Diffusion coefficient of an exclusion process whose hops depend on four neighbours

Each site of an infinite chain is empty (0) or holds a particle (1). Strings of adjacent sites change at these rates:
001000 ⇌ 000100: 1 both ways
001001 ⇌ 000101: 1 both ways
001010 ⇌ 000110: 1 both ways
011000 ⇌ 010100: 1 both ways
011001 ⇌ 010101: 1 both ways
011011 ⇌ 010111: 1 both ways
101000 ⇌ 100100: 1 both ways
101001 ⇌ 100101: 1 both ways
101010 ⇌ 100110: 1 both ways
111010 ⇌ 110110: 1 both ways
111011 ⇌ 110111: 5 both ways
In equilibrium the sites are independent, and 0, 1 have probabilities 2/3, 1/3. Particles are conserved, so there is no gap: if nothing else is conserved, hydrodynamics predicts that a wave of small wave number k relaxes at the rate Dk². Bound the Green–Kubo coefficient D.

Bounds are rounded outwards (lower ones down, upper ones up). Percentages come from the printed bounds, and the one after “at least” is rounded down.

The density is 1/3, and the particle number's variance per site is χ = 2/9. By the Varadhan–Spohn formula, Dχ is the infimum of ΣPc(d + δG)². The sum is over the forward moves, of probability P, rate c and particle displacement d, and δG is the change in any weighted count G of local patterns. G = 0 gives Dχ ≤ (32/729) + (16/729) + (16/729) + (16/729) + (8/729) + (4/729) + (16/729) + (8/729) + (8/729) + (4/729) + (2/729)(5) = 46/243, so D ≤ 23/27.

Upper bounds. Let N count a pattern, with * for any site. Scaling one count optimally removes b²/A, where b = ΣPc·d·δG and A = ΣPc·δG². For G = N(1*111) − N(111*1), the flux Pc, in units of 1/19683, splits by (d, δG) as (1, 0): 3254, (1, 1): 416, (1, 2): 56. The distinct gains from a pattern of up to 5 sites that contains no 0, alone or less its mirror image:
G | b | A | D ≤
N(1*11) | 16/2187 | 232/6561 | 0.8451
N(1**11) | 8/729 | 424/6561 | 0.8435
N(1*111) | 88/6561 | 376/19683 | 0.8095
N(1*11) − N(11*1) | 32/2187 | 368/6561 | 0.8347
N(1**11) − N(11**1) | 16/729 | 0.07885 | 0.8244
N(1*111) − N(111*1) | 176/6561 | 640/19683 | 0.7523

Lower bounds. Take other reversible rates a, of either sign, on the same moves, such that forward minus backward rates in a window equal h(window less its last site) − h(window less its first). Then ΣPa·δG = 0 for every G, and Cauchy–Schwarz gives Dχ ≥ (ΣPad)²/Σ(Pa²/c).
With each rule padded to 6 sites, take a = 1 for 001000→000100, 1 for 001001→000101, 1 for 001010→000110, 1 for 011000→010100, 1 for 011001→010101, −1 for 011011→010111, 1 for 101000→100100, 1 for 101001→100101, 1 for 101010→100110, −1 for 111010→110110, −2 for 111011→110111. Then h = [**1**] − [**111] + [*1*11] − [*111*] + [11*1*] − [111**], where brackets test a pattern. So Dχ ≥ (4/27)²/(8/45), and D ≥ 5/9.

Optimizing over all patterns, or all such rates, within a window:
sites | independent choices of a | D ≥ | D ≤ | seconds
2 | – | – | 0.8519 | 0.01
3 | – | – | 0.8519 | <0.01
4 | – | – | 0.8347 | <0.01
5 | – | – | 0.7485 | 0.01
6 | 1 | 0.5555 | 0.7259 | 0.02
7 | – | – | 0.7100 | 0.1
8 | 2 | 0.5555 | 0.6986 | 0.5
10 | 10 | 0.5983 | – | 1

So 0.5983 ≤ D ≤ 0.6986, a width of 14% of the upper bound. The uncorrelated estimate G = 0 is too high by at least 21%. With the same rates at other densities (a on 8 sites, G on 7):
density | bound from G = 0 | D ≥ | D ≤
1/19 | 0.9923 | 0.9911 | 0.9915
1/7 | 0.9517 | 0.9277 | 0.9375
3/5 | 1.173 | 0.01018 | 0.6869
9/11 | 2.527 | 1.576 | 2.156